The Lipkin–Meshkov–Glick model with 14 fermions: bounds from sums of squares

14 fermions occupy two 14-fold levels a distance 4 apart, in the multiplet of largest quasi-spin. They have the pair-scattering term −(S₊² + S₋²)/2 and an exchange term 2 (S_x² + S_y²). On the 15 states of S = 7, with [S_x, S_y] = iS_z,
H = S_x² + 3 S_y² + 4 S_z.
Bound the lowest eigenvalue E.

Bounds are rounded outwards (lower ones down, upper ones up). Gaps and percentages come from the printed numbers, unless stated otherwise.

A coherent state along the unit vector n has ⟨S_x²⟩ = 45.5 n_x² + 3.5, so ⟨H⟩ = 45.5 n_x² + 136.5 n_y² + 28 n_z + 14. At n = (0, 0, −1), E ≤ −14.00. At the unrounded minimum the curvatures of ⟨H⟩/S are 17.00 and 43.00, so harmonic fluctuations would lower its −14.000 by (√43.00 − √17.00)²/4, to −15.481 (uncertified). With m the projection on the unrounded best n, the states m = 6 and 5 lie 30.0 and 56.0 above m = 7, and |⟨7|H|5⟩| ≈ 9.54. Mixing m ≥ 5 gives E ≤ −15.580, m ≥ 3 gives E ≤ −15.696 and m ≥ −1 gives E ≤ −15.704.

Berezin–Lieb. H is an integral over coherent-state projectors, which resolve the identity, of a function found by S_x → 8 n_x and S_x² → 8·8.5 n_x² − 4. So E is at least that function's minimum on the sphere. The function is 68 n_x² + 204 n_y² + 32 n_z − 16. Adding 16.32 (n² − 1) and completing squares, E ≥ −16 − 16.32 − 16²/16.32 ≥ −48.01.

Real squares. Adding 0.27 times the Casimir S_x² + S_y² + S_z² = 56 gives H + 15.12 = 1.27 S_x² + 3.27 S_y² + 0.27 S_z² + 4 S_z. Completing each square, E ≥ −15.12 − 2²/0.27 ≥ −29.94. Equality would need the sharp values S_x = 0, S_y = 0 and S_z ≈ −7.41, against ΔS_x ΔS_y ≥ |⟨S_z⟩|/2 ≈ 3.705.

Complex squares are positive too, and bring in the commutators:
A = 1.1509 S_x − 1.9043 iS_y, A†A = 1.32457081 S_x² + 3.62635849 S_y² + 2.19165887 S_z,
B = 0.1509 S_z + 1.04785, B†B = 0.02277081 S_z² + 0.31624113 S_z + 1.0979896225.
With 0.1509 times the Casimir,
H + 8.4504 = 1.1509 S_x² + 3.1509 S_y² + 0.1509 S_z² + 4 S_z = A†A/1.1509 + B†B/0.1509 + r S_y² − 1.04785²/0.1509,
where r = 3.1509 − 1.9043²/1.1509 ≈ 1.1×10⁻⁵ > 0. So E ≥ −8.4504 − 1.04785²/0.1509 ≥ −15.727.

Diagonalization gives E ≤ −15.70433, which is about 1.70 below the best coherent state's −14.000. Gaps are shares of that 1.70. The ground state's unrounded moments give ⟨A†A/1.1509⟩ ≈ 0.00041, ⟨B†B/0.1509⟩ ≈ 0.022 and ⟨r S_y²⟩ ≈ 2.3×10⁻⁵. The harmonic estimate is too high by 13%. The best sums of squares of polynomials of degree d in the spin give these bounds, beside the (uncertified) moments of their dual solutions. Each row has its own certificate, which isn't printed, so d = 1 can beat the rounded squares above.
d | operators | E ≥ | gap | ⟨S_x²⟩ | ⟨S_y²⟩ | ⟨S_z²⟩ | ⟨S_z⟩ | time
1 | 4 | −15.72665 | 1.3% | 5.74 | 2.10 | 48.16 | −6.94 | 20 ms
2 | 9 | −15.70441 | 0.0047% | 5.69 | 2.11 | 48.20 | −6.93 | 50 ms
exact | – | −15.70434 | – | 5.69 | 2.11 | 48.20 | −6.93 | –

For other spins, with the linear terms multiplied by S/7, the energy, that scale and each method's gap are below. The row S = 7 uses the figures above, and the others unrounded ones.
S | E ≤ | scale | Berezin–Lieb | real squares | d = 1 | d = 2
7/2 | −0.91 | 0.914 | 1870% | 769% | 0.72% | 0.039%
7 | −15.70 | 1.70 | 1900% | 837% | 1.3% | 0.0047%
14 | −87.31 | 3.31 | 1894% | 865% | 0.86% | ≤0.01%
28 | −398.53 | 6.53 | 1890% | 879% | 0.48% | ≤0.01%